Where are the electrons of the einsteinium atom?

The einsteinium atom has 99 electrons and a fixed nucleus, with H = Σᵢ(−½∇ᵢ² − 99/rᵢ) + W (continuum, nonrelativistic, atomic units), where W sums 1/rᵢⱼ over 4851 pairs. Let n count the electrons within R of the nucleus. Bound ⟨n⟩ in an exact ground state, of energy E, for R = 0.02, 0.068, 0.18, 0.48 and 3.6 bohr.

Bounds are rounded outwards (lower ones down, upper ones up). The gap and percentages come from the printed numbers.

The Hartree–Fock determinant [Rn] 5f¹² 7s ⁴H gives E ≤ −30545. So for any number t, a lower bound L on H + tn gives, in the ground state, t⟨n⟩ ≥ L − E ≥ L + 30545. Smearing the 99 electrons to Gaussians of width s lowers their repulsion, and their difference from a screening charge (charges q shaped like exp(−r²/a²)) has a positive Coulomb energy. Dropping that square gives Onsager's inequality W ≥ Σᵢu(rᵢ) − D, with u(r) = maxₛ[Σq erf(r/√(a² + s²))/r − 1/(√(2π)s)] and D = ΣΣqq′/√(π(a² + a′²)). That leaves independent electrons, whose lowest levels we add up. At t = 0, (q, a) = (3.9, 0.022), (15.1, 0.079), (38.8, 0.24), (39.2, 0.81) gives D ≤ 11886.82 (the unrounded sum of self-energies near 276, 1151, 2502, 757 and cross terms near 810, 708, 213, 2616, 821, 2031). At a few radii, with one term for each Gaussian and the smeared electron's self-energy last, adding the terms as rounded:

r | best s | u(r) | screened charge 99 − ru
0.01 | 0.011 | 170 + 213 + 182 + 55 − 36 = 584 | 93.2
0.03 | 0.016 | 115 + 202 + 181 + 55 − 25 = 528 | 83.2
0.1 | 0.034 | 39.0 + 135.9 + 170.9 + 54.3 − 11.7 = 388.4 | 60.2
0.3 | 0.081 | 13.0 + 50.3 + 117.2 + 52.0 − 4.9 = 227.6 | 30.7
1 | 0.28 | 3.90 + 15.10 + 38.80 + 35.32 − 1.42 = 91.70 | 7.3
3 | 1.2 | 1.30 + 5.03 + 12.93 + 13.02 − 0.33 = 31.95 | 3.2
10 | 4.2 | 0.390 + 1.509 + 3.877 + 3.916 − 0.095 = 9.597 | 3.0

Lower bounds on the filled levels of −½∇² − 99/r + u are 1s² −4332.65, 2s² −767.86, 2p⁶ −746.74, 3s² −199.72, 3p⁶ −188.76, 3d¹⁰ −167.80, 4s² −52.69, 4p⁶ −47.40, 4d¹⁰ −37.35, 4f¹⁴ −23.27, 5s² −11.65, 5p⁶ −9.45, 5d¹⁰ −5.50, 6s² −1.73, 6p⁶ −1.22, 5f¹³ −0.80, so E ≥ −19136.70 − 11886.82 ≥ −31024. That gap, 479 or 1.6% of the upper bound's size, gets divided by t, so t can't be small, while a large t distorts the atom.

The term tn is a barrier of radius R for t > 0, which bounds the count from below, and a well for t < 0, which bounds it from above. The screening is refitted each time. The table has the best t tried from a round series, and, if that gives information, a smaller and a larger one.

R | t | L | count
0.02 | 1000 | −29130 | ≥ 1.4
0.02 | 2000 | −27431 | ≥ 1.5
0.02 | 5000 | −23783 | ≥ 1.3
0.02 | −1000 | −33124 | ≤ 2.6
0.02 | −2000 | −35468 | ≤ 2.5
0.02 | −5000 | −44740 | ≤ 2.9
0.068 | 200 | −29111 | ≥ 7.1
0.068 | 500 | −26602 | ≥ 7.8
0.068 | 1000 | −23644 | ≥ 6.9
0.068 | −200 | −33141 | ≤ 13.0
0.068 | −500 | −36781 | ≤ 12.5
0.068 | −1000 | −44227 | ≤ 13.7
0.18 | 70 | −29090 | ≥ 20.7
0.18 | 150 | −27095 | ≥ 23.0
0.18 | 300 | −24290 | ≥ 20.8
0.18 | −70 | −33161 | ≤ 37.4
0.18 | −150 | −35929 | ≤ 35.9
0.18 | −300 | −42000 | ≤ 38.2
0.48 | 20 | −29837 | ≥ 35.4
0.48 | 50 | −28216 | ≥ 46.5
0.48 | 100 | −26157 | ≥ 43.8
0.48 | −20 | −32266 | ≤ 86.1
0.48 | −50 | −34305 | ≤ 75.2
0.48 | −100 | −38518 | ≤ 79.8
3.6 | 15 | −29747 | ≥ 53.2
3.6 | 30 | −28640 | ≥ 63.5
3.6 | 70 | −26188 | ≥ 62.2
3.6 | −700 | −100324 | ≤ 99.7 (no information)

For the barrier of height 150 and radius 0.18, (q, a) = (3.3, 0.02), (11.2, 0.069), (41.1, 0.26), (41.4, 0.84) gives D ≤ 10434.48 and, per electron, the lower bounds 1s² −4234.79, 2s² −663.29, 2p⁶ −644.11, 3s² −142.58, 3p⁶ −125.70, 3d¹⁰ −90.81, 4s² −43.11, 4p⁶ −37.55, 4d¹⁰ −27.67, 4f¹⁴ −23.47, 5s² −10.02, 5p⁶ −7.93, 5d¹⁰ −4.43, 6s² −1.57, 6p⁶ −1.11, 5f¹³ −1.03, so H + tn ≥ −16660.19 − 10434.48 ≥ −27095. Hence ⟨n⟩ ≥ (−27095 + 30545)/150 ≥ 23.0. Keeping the screening of t = 0 would give only 21.7.

For the well of depth 150 and radius 0.18, (q, a) = (4.6, 0.024), (24, 0.098), (30.1, 0.22), (37.8, 0.72) gives D ≤ 13842.80 and, per electron, the lower bounds 1s² −4426.58, 2s² −866.18, 2p⁶ −843.62, 3s² −279.09, 3p⁶ −273.26, 3d¹⁰ −261.36, 4s² −52.72, 4f¹⁴ −50.48, 4p⁶ −47.11, 4d¹⁰ −38.62, 5s² −10.30, 5p⁶ −8.19, 5d¹⁰ −4.93, 6s² −1.71, 5f¹⁴ −1.27, 6p⁵ −1.27, so H + tn ≥ −22086.19 − 13842.80 ≥ −35929. Hence ⟨n⟩ ≤ (−35929 + 30545)/(−150) ≤ 35.9. Keeping the screening of t = 0 would give only 37.5.

Taking the best rows, and that the count lies between 0 and 99:

R | subshells with ⟨r⟩ < R | determinant's count | certified count | enclosed charge 99 − ⟨n⟩
0.02 | 1s | 2.0 | 1.5 to 2.5 | 96.5 to 97.5
0.068 | 1s 2s 2p | 10.0 | 7.8 to 12.5 | 86.5 to 91.2
0.18 | 1s 2s 2p 3s 3p 3d | 28.5 | 23.0 to 35.9 | 63.1 to 76.0
0.48 | 1s 2s 2p 3s 3p 3d 4s 4p 4d 4f | 60.0 | 46.5 to 75.2 | 23.8 to 52.5
3.6 | 1s 2s 2p 3s 3p 3d 4s 4p 4d 4f 5s 5p 5d 5f 6s 6p | 98.0 | 63.5 to 99.0 | 0.0 to 35.5

The intervals span 50%, 47%, 45%, 48% and 36% of the determinant's counts. On average at most 35.5 electrons lie beyond 3.6 bohr.